Ground-state phase diagram of the Ising model on the close-packed bilayer

The infinite close-packed bilayer consists of the integer points (x, y, z) with z = 0 or 1 and x − y ≡ z mod 3, with metric R² = x² + xy + y² + 2z². Each site has a spin σ = ±1, and H = Σ J σᵢσⱼ, counting each pair once, with couplings labelled by symmetry class.

class | R² | example | pairs per site
1 | 3 | (0,0,0) to (1,1,0), Δz = 0 | 3
1′ | 3 | (0,0,0) to (1,0,1), Δz = ±1 | 3/2
3′ | 9 | (0,0,0) to (2,1,1), Δz = ±1 | 3

Bound the ground-state energy per site, E₀, for all real J₁, J₁′ and J₃′.

With spatial averages C = ⟨σᵢσⱼ⟩, the energy per site is E = 3J₁C₁ + (3/2)J₁′C₁′ + 3J₃′C₃′. An inequality that holds in every state of a small cluster can be averaged over all the cluster's symmetry images. That makes it a linear constraint on these moments in any configuration, periodic or not. Below, a, b, c, … are the values on a cluster's sites, in order, and brackets give the classes of their pairs.

On the triangle a (0,0,0), b (1,1,0), c (0,−1,1) [ab in class 1; ac in 1′; bc in 3′], ⟨(b+c−a)²⟩ = 3 − 2C₁ − 2C₁′ + 2C₃′ ≥ 1, as the sum is odd, so L₁ = 1 − C₁ − C₁′ + C₃′ ≥ 0.
On the sites of L₁, (a−b+c)² ≥ 1 gives L₂ = 1 − C₁ + C₁′ − C₃′ ≥ 0.
On the equilateral triangle a (0,0,0), b (1,1,0), c (1,0,1) [ab in 1; ac, bc in 1′], (a+b−c)² ≥ 1 gives L₃ = 1 + C₁ − 2C₁′ ≥ 0.
On (0,0,0), (−1,2,0), (2,1,1) [ab in 1; ac, bc in 3′], (a+b−c)² ≥ 1 gives L₄ = 1 + C₁ − 2C₃′ ≥ 0.
On the sites of L₄, (a+b+c)² ≥ 1 gives L₅ = 1 + C₁ + 2C₃′ ≥ 0.
On the sites of L₃, (a+b+c)² ≥ 1 gives L₆ = 1 + C₁ + 2C₁′ ≥ 0.
On (0,0,0), (1,1,0), (−1,2,0) [all pairs in class 1], (a+b+c)² ≥ 1 gives L₇ = 1 + 3C₁ ≥ 0.
On a (2,−1,0), b (0,0,0), c (3,0,0), d (−1,2,0), e (2,2,0), f (0,3,0), g (1,0,1), k (−1,1,1), l (2,1,1), m (0,2,1), add these lines, whose means follow the arrows:
  ac + bd + ce + ef − (gl + gm + lm) → C₁
  −(ag + bg + bk + cl + dk + dm + el + fm) → −8C₁′
  ak + am + bl + cm + dl + eg + fg + fk → 8C₃′
Over 2¹⁰ states the least sum is −7, so L₈ = 7 + C₁ − 8C₁′ + 8C₃′ ≥ 0.
On the sites of L₈, add:
  ac + bd + ce + ef − (gl + gm + lm) → C₁
  ag + bg + bk + cl + dk + dm + el + fm → 8C₁′
  −(ak + am + bl + cm + dl + eg + fg + fk) → −8C₃′
Over 2¹⁰ states the least sum is −7, so L₉ = 7 + C₁ + 8C₁′ − 8C₃′ ≥ 0.

These enclose a polytope with 12 vertices. As E is linear, its least value at a vertex bounds E₀ from below.

vertex | k with Lₖ = 0 | C₁ | C₁′ | C₃′ | E
I | 1, 2, 3, 4 | 1 | 1 | 1 | (6J₁ + 3J₁′ + 6J₃′)/2
II | 1, 2, 5, 6 | 1 | −1 | −1 | (6J₁ − 3J₁′ − 6J₃′)/2
III | 3, 4, 7 | −1/3 | 1/3 | 1/3 | (J₁′ + 2J₃′ − 2J₁)/2
IV | 5, 6, 7 | −1/3 | −1/3 | −1/3 | (−2J₁ − J₁′ − 2J₃′)/2
V | 1, 5, 8 | 1/9 | 1/3 | −5/9 | (2J₁ + 3J₁′ − 10J₃′)/6
VI | 2, 4, 9 | 1/9 | −1/3 | 5/9 | (2J₁ − 3J₁′ + 10J₃′)/6
VII | 3, 5, 7 | −1/3 | 1/3 | −1/3 | (J₁′ − 2J₁ − 2J₃′)/2
VIII | 4, 6, 7 | −1/3 | −1/3 | 1/3 | (2J₃′ − 2J₁ − J₁′)/2
IX | 1, 3, 8 | 1/9 | 5/9 | −1/3 | (2J₁ + 5J₁′ − 6J₃′)/6
X | 2, 6, 9 | 1/9 | −5/9 | 1/3 | (2J₁ − 5J₁′ + 6J₃′)/6
XI | 3, 5, 8 | −1/7 | 3/7 | −3/7 | (9J₁′ − 6J₁ − 18J₃′)/14
XII | 4, 6, 9 | −1/7 | −3/7 | 3/7 | (18J₃′ − 6J₁ − 9J₁′)/14

Periodic structures realize these:
I: σ = +1 everywhere.
II: σ = −1 only where z ≡ 1 mod 2 (2-site cell).
III: σ = −1 only where x + y + z ≡ 0 mod 2 (4-site cell).
IV: σ = −1 only where x + y ≡ 0 mod 2 (4-site cell).
V: σ = −1 only where x − y ≡ 0, 1, 3 mod 9 (6-site cell).
VI: σ = +1 only where x − y ≡ 0, 4 mod 9 (6-site cell).
VII: σ = −1 only where y ≡ 0, 1 mod 4 (8-site cell).
VIII: σ = −1 only where y + 2z ≡ 0, 1 mod 4 (8-site cell).
IX: σ = −1 only where x + y ≡ 0, 1, 2 mod 6 (12-site cell).
X: σ = −1 only where 3x + y − z ≡ 0, 1, 2 mod 6 (12-site cell).
XI: σ = +1 only where 4x − y ≡ 0, 1, 4, 6, 9, 10 mod 21 (14-site cell).
XII: σ = −1 only where 4x − y ≡ 0, 1, 3, 7, 10, 13, 15 mod 21 (14-site cell).

As all 12 are realized, the bound is always exact. A realized vertex is a ground state wherever no adjacent vertex (in brackets) is lower, for example:
VI: 4J₁ + 3J₁′ + 2J₃′ ≥ 0 (I), J₁′ + 2J₃′ ≤ 0 (X), 16J₁ + 3J₁′ + 8J₃′ ≤ 0 (XII).
VII: J₃′ ≥ 0 (III), J₁′ ≤ 0 (IV), 4J₁ + J₁′ ≥ 2J₃′ (XI).
VIII: J₁′ ≥ 0 (III), J₃′ ≤ 0 (IV), 4J₁ + 2J₃′ ≥ J₁′ (XII).
IX: 4J₁ + J₁′ + 6J₃′ ≥ 0 (I), J₁′ + 2J₃′ ≤ 0 (V), 8J₁ + 2J₁′ + 3J₃′ ≤ 0 (XI).
X: 4J₁ ≥ J₁′ + 6J₃′ (II), J₁′ + 2J₃′ ≥ 0 (VI), 2J₁′ + 3J₃′ ≥ 8J₁ (XII).
XI: 16J₁ ≥ 3J₁′ + 8J₃′ (V), 2J₃′ ≥ 4J₁ + J₁′ (VII), 8J₁ + 2J₁′ + 3J₃′ ≥ 0 (IX).
XII: 16J₁ + 3J₁′ + 8J₃′ ≥ 0 (VI), J₁′ ≥ 4J₁ + 2J₃′ (VIII), 8J₁ ≥ 2J₁′ + 3J₃′ (X).

The last table starts from the box in which each moment has its own range, and admits the Lₖ by cluster size. It counts the region's vertices and those that a structure realizes. The searches whose results were kept took 0.8 s.

inequalities | vertices | realized | relative volume
none | 8 | 2 | 6.49
up to 3 sites | 8 | 6 | 1.002
up to 10 sites | 12 | 12 | 1.000